The Ising ferromagnet in a field on a three-dimensional net with coordination 4, 5 and 6, from its Lee–Yang zeros

The infinite net has sites A, B, C and D in each cell (r₁,r₂,r₃). The bonds are A–B, A–D, A–D(1,0,0), A–D(0,0,−1), A–D(1,0,−1), B–C, B–C(1,0,0), B–C(0,0,−1), C–D, C–D(0,−1,0) and their translates, where a bare letter means cell 0. Relative to all spins up, each bond of unlike spins has weight u = e^(−2βJ) = 3/4, and each down spin z = e^(−2βh) = 1/2. Bound p = lim (ln Z)/N per site.

Bounds are rounded outwards (lower ones down, upper ones up), and the table's gaps come from the printed numbers.

By Lee and Yang all zeros lie at z = e^(iθ), so p is the mean of g(x) = ½ ln(1/4 + (1/2)x) over x = 2 − 2cos θ in [0, 4], and g's derivatives alternate in sign. The cluster expansion p = Σ bₖzᵏ gives cₖ = ⟨cos kθ⟩ = −k bₖ, and then ⟨x⟩ = 2 − 2c₁, ⟨x²⟩ = 6 − 8c₁ + 2c₂, and so on.

A cell has one site of coordination 4, two sites of coordination 5 and one site of coordination 6, ten bonds, no triangles and five four-rings. Expanding the density of down spins on Weitz's tree of self-avoiding walks gives, per cell of four sites:
4b₁ = u⁴ + 2u⁵ + u⁶, so c₁ ≈ −0.2422
4b₂ = 4u⁷ − (1/2)u⁸ + 2u⁹ − u¹⁰ − 6u¹¹ − (1/2)u¹², so c₂ ≈ −0.1542
4b₃ = 3u⁹ + 6u¹⁰ − (2/3)u¹² − 6u¹³ − 26u¹⁴ − (28/3)u¹⁵ + 21u¹⁶ + 13u¹⁷ + (1/3)u¹⁸, so c₃ ≈ −0.09117
4b₄ = u¹¹ + 21u¹² + u¹³ − 4u¹⁴ − 4u¹⁵ − (329/4)u¹⁶ − 56u¹⁷ − 19u¹⁸ + 111u¹⁹ + (409/2)u²⁰ − 29u²¹ − 121u²² − 24u²³ − (1/4)u²⁴, so c₄ ≈ −0.05472
4b₅ = 27u¹⁴ + 62u¹⁵ − 14u¹⁶ − 67u¹⁷ − 124u¹⁸ − 348u¹⁹ − (674/5)u²⁰ + 278u²¹ + 646u²² + 1154u²³ − 55u²⁴ − (8833/5)u²⁵ − 793u²⁶ + 648u²⁷ + 448u²⁸ + 40u²⁹ + (1/5)u³⁰, so c₅ ≈ −0.02372
The next cₖ are about −0.00438, 0.0116, 0.0202, 0.0242.

For k = 0, 1, …, the moments mₖ = ⟨xᵏ⟩ begin 1, 20353/8192, then about 7.62950, 25.5989, 89.8434, 323.884. The means of (4 − x)xᵏ begin 12415/8192, then about 2.30849, 4.91914, 12.5520, 35.4898. These means, and the rules and series below, use the unrounded cₖ.

A Gauss, Radau or Lobatto rule replaces the spectrum by a few weighted nodes with the same moments up to order K, fixing none, one or both ends of x's range as nodes. The others are the roots of a polynomial that is orthogonal under the weight which vanishes at those ends. The rule integrates a Hermite interpolant of g, whose remainder has one sign, so rules with a node at 0 give lower bounds and the others upper bounds.
K = 1: Lobatto gives 0.3789 g(0) + 0.6211 g(4) ≈ −0.263 + 0.252, so p ≥ −0.011.
   Gauss gives g(2.484), so p ≤ 0.201.
K = 2: Radau gives 0.1909 g(0) + 0.80906 g(3.0708) ≈ −0.132 + 0.234, so p ≥ 0.102.
   Radau gives 0.61189 g(1.5232) + 0.3881 g(4) ≈ 0.004 + 0.157, so p ≤ 0.161.
K = 3: Lobatto gives 0.1080 g(0) + 0.5796 g(2.131) + 0.3124 g(4) ≈ −0.075 + 0.079 + 0.127, so p ≥ 0.131.
   Gauss, from the roots of x² − 4.560x + 3.701, gives 0.4165 g(1.056) + 0.5835 g(3.504) ≈ −0.052 + 0.203, so p ≤ 0.151.
K = 4: Radau, from the roots of x² − 5.1770x + 5.5942, gives 0.06463 g(0) + 0.43759 g(1.5368) + 0.4978 g(3.640) ≈ −0.04480 + 0.00399 + 0.18109, so p ≥ 0.1402.
   Radau, from the roots of x² − 3.60650x + 2.24772, gives 0.3031 g(0.8013) + 0.4570 g(2.805) + 0.2399 g(4) ≈ −0.0651 + 0.1148 + 0.0973, so p ≤ 0.1470.

Gaps are relative to the last row's midpoint, p ≈ 0.145.
K | p ≥ | p ≤ | gap/p
5 | 0.1433 | 0.1459 | 1.8%
6 | 0.14450 | 0.14542 | 0.63%
7 | 0.14492 | 0.14528 | 0.25%
8 | 0.14508 | 0.14523 | 0.10%
9 | 0.145146 | 0.145200 | 0.037%
These rules and 9 exact moments took 8 s. Up to K = 1 the lower rules don't beat the trivial p ≥ 0. The cluster expansion begins with about 0.12112 + 0.019280 + 0.0037986 + 0.00085507 ≈ 0.1451. Over a range of z, K = 8 gives:
z | p ≥ | p ≤
1/10 | 0.025027 | 0.025028
1/4 | 0.065914 | 0.065916
1/2 | 0.14508 | 0.14523
3/4 | 0.2400 | 0.2430
9/10 | 0.300 | 0.312

The magnetization is M = ⟨(3/4)/(1/4 + (1/2)x)⟩. That function's derivatives have the opposite signs, so the K = 9 rules swap sides and give 0.64966 ≤ M ≤ 0.65062. Using only |cₖ| ≤ 1 beyond order 9 would leave a gap of 0.00036 in p, 6.7 times the one in the row K = 9.